Weighted Anderson clusters for the spin-(½, 1) Heisenberg ladder with unequal legs, and with four-spin exchange

Each cell n ∈ ℤ has spins aₙ and bₙ of lengths ½ and 1 (ħ = 1), and

H = Σₙ [aₙ·aₙ₊₁ + 0.5 bₙ·bₙ₊₁ + 2 aₙ·bₙ − 0.25 (aₙ·bₙ)(aₙ₊₁·bₙ₊₁)].

Bound the ground-state energy per cell, e, by sharing each coupling among its copies in a finite cluster, equally and then optimally.

Gaps come from the printed, rounded bounds.

If the translates of K add up to H, then e is at least K's lowest level. All bounds are verified and rounded outwards. On the consecutive sites a₁, b₁, a₂, b₂ (written a₁…b₂), equal shares give

K = a₁·a₂ + (1/2) b₁·b₂ + a₁·b₁ + a₂·b₂ − (1/4) (a₁·b₁)(a₂·b₂).

For total spin 0, with a₁ + b₁ of length ½ or 3/2, the matrix is [[−3, −√2/2], [−√2/2, −5/16]]. The sectors of K begin at −(53 + √2361)/32 ≈ −3.175 for total spin 0 (2 multiplets), −2.418 for 1 (4), −0.625 for 2 (3) and 1.6875 for 3 (1). So e ≥ −3.175.

On b₁…b₃, equal shares give

K = a₂·a₃ + (1/4) (b₁·b₂ + b₂·b₃) + a₂·b₂ + a₃·b₃ − (1/4) (a₂·b₂)(a₃·b₃).

The sectors of K begin at −2.608 for total spin 0 (4 multiplets), −2.940 for 1 (9), −2.208 for 2 (8), −0.528 for 3 (4) and 1.6875 for 4 (1). So e ≥ −2.940.

The lowest multiplet has ⟨b₁·b₂⟩ = −1.08 and ⟨b₂·b₃⟩ = −1.24; ⟨a₂·b₂⟩ = −0.915 and ⟨a₃·b₃⟩ = −0.932. To first order, moving part of a positive coupling to a copy with a higher mean raises the level. Optimizing and rounding gives

K = a₂·a₃ + 0.28 b₁·b₂ + 0.22 b₂·b₃ + 1.4 a₂·b₂ + 0.6 a₃·b₃ − 0.25 (a₂·b₂)(a₃·b₃).

The sectors of K begin at −2.654 for total spin 0, −2.9343 for 1, −2.205 for 2, −0.866 for 3 and 1.6875 for 4. So e ≥ −2.935.

Matrix-product states of bond dimension χ give e ≤ −2.646 (χ = 2), −2.786 (χ = 4), −2.809 (χ = 8) and −2.813 (χ = 16 to 48). For 10 of the 14 clusters tried, picked by their results, the table has the lower bound with equal shares, that level's total spin, and the bound with optimized shares. A gap is the distance to −2.813 as a fraction of |e| ≈ 2.813.

cluster | spins | states | equal shares | total spin | gap | optimized | gap | time
a₁…b₂ | 4 | 36 | −3.175 | 0 | 13% | −3.175 | 13% | 0.01 s
b₁…b₃ | 5 | 108 | −2.940 | 1 | 4.5% | −2.935 | 4.3% | 0.02 s
b₁…a₄ | 6 | 216 | −2.895 | 3/2 | 2.9% | −2.894 | 2.9% | 0.05 s
a₁…a₄ | 7 | 432 | −2.891 | 1 | 2.8% | −2.878 | 2.3% | 0.1 s
a₁…b₄ | 8 | 1296 | −2.928 | 0 | 4.1% | −2.876 | 2.2% | 0.5 s
a₁…a₅ | 9 | 2592 | −2.901 | ½ | 3.1% | −2.864 | 1.8% | 0.4 s
b₁…b₅ | 9 | 3888 | −2.871 | 1 | 2.1% | −2.848 | 1.2% | 0.6 s
a₁…b₅ | 10 | 7776 | −2.874 | ½ | 2.2% | −2.844 | 1.1% | 1 s
b₁…a₆ | 10 | 7776 | −2.858 | 3/2 | 1.6% | −2.844 | 1.1% | 1 s
a₁…a₆ | 11 | 15552 | −2.861 | 1 | 1.7% | −2.840 | 0.96% | 6 s

So −2.840 ≤ e ≤ −2.813. The lower bound comes from the row a₁…a₆, whose shares are listed below. On a₁…a₅ optimizing gains 0.037. With the rest kept equal, reweighting aₙ·aₙ₊₁ alone recovers 1% of the unrounded gain; bₙ·bₙ₊₁ alone, 54%; aₙ·bₙ alone, 25%; (aₙ·bₙ)(aₙ₊₁·bₙ₊₁) alone, 25% (separate gains need not add up).

On a₁…a₆, the rounded shares below, listed from left to right, prove e ≥ −2.840. At the optimum, some state of the lowest level gives all copies of a term one mean. The means are uncertified.

term | copies' means at equal shares | new shares | common mean at the optimum | trial state
aₙ·aₙ₊₁ | −0.20, −0.18, −0.18, −0.20, −0.22 | 0.02, 0.22, 0.34, 0.31, 0.11 | −0.182 | −0.176
bₙ·bₙ₊₁ | −1.23, −0.93, −0.99, −1.18 | 0.08, 0.17, 0.17, 0.08 | −1.053 | −1.010
aₙ·bₙ | −0.97, −0.94, −0.94, −0.94, −0.94 | −0.1, 0.22, 0.68, 0.8, 0.4 | −0.950 | −0.951
(aₙ·bₙ)(aₙ₊₁·bₙ₊₁) | 0.94, 0.91, 0.91, 0.91 | −0.17, −0.14, −0.04, 0.1 | 0.925 | 0.925

Periodic rings have the uncertified energies per cell −2.8734 for 4 cells (below [−2.840, −2.813]), −2.7349 for 5 (above) and −2.8385 for 6 (inside).

With coupling J on (aₙ·bₙ)(aₙ₊₁·bₙ₊₁), the cluster b₁…b₃ has these rounded best shares. The upper bounds use χ ≤ 16.

J | equal-share bound | shares of bₙ·bₙ₊₁ | aₙ·bₙ | e ≥ | e ≤
−0.125 | −2.824 | 0.28, 0.22 | 1.36, 0.64 | −2.819 | −2.698
−0.375 | −3.057 | 0.28, 0.22 | 1.42, 0.58 | −3.052 | −2.929
−0.5 | −3.176 | 0.28, 0.22 | 1.46, 0.54 | −3.170 | −3.046
−0.75 | −3.414 | 0.28, 0.22 | 1.52, 0.48 | −3.408 | −3.284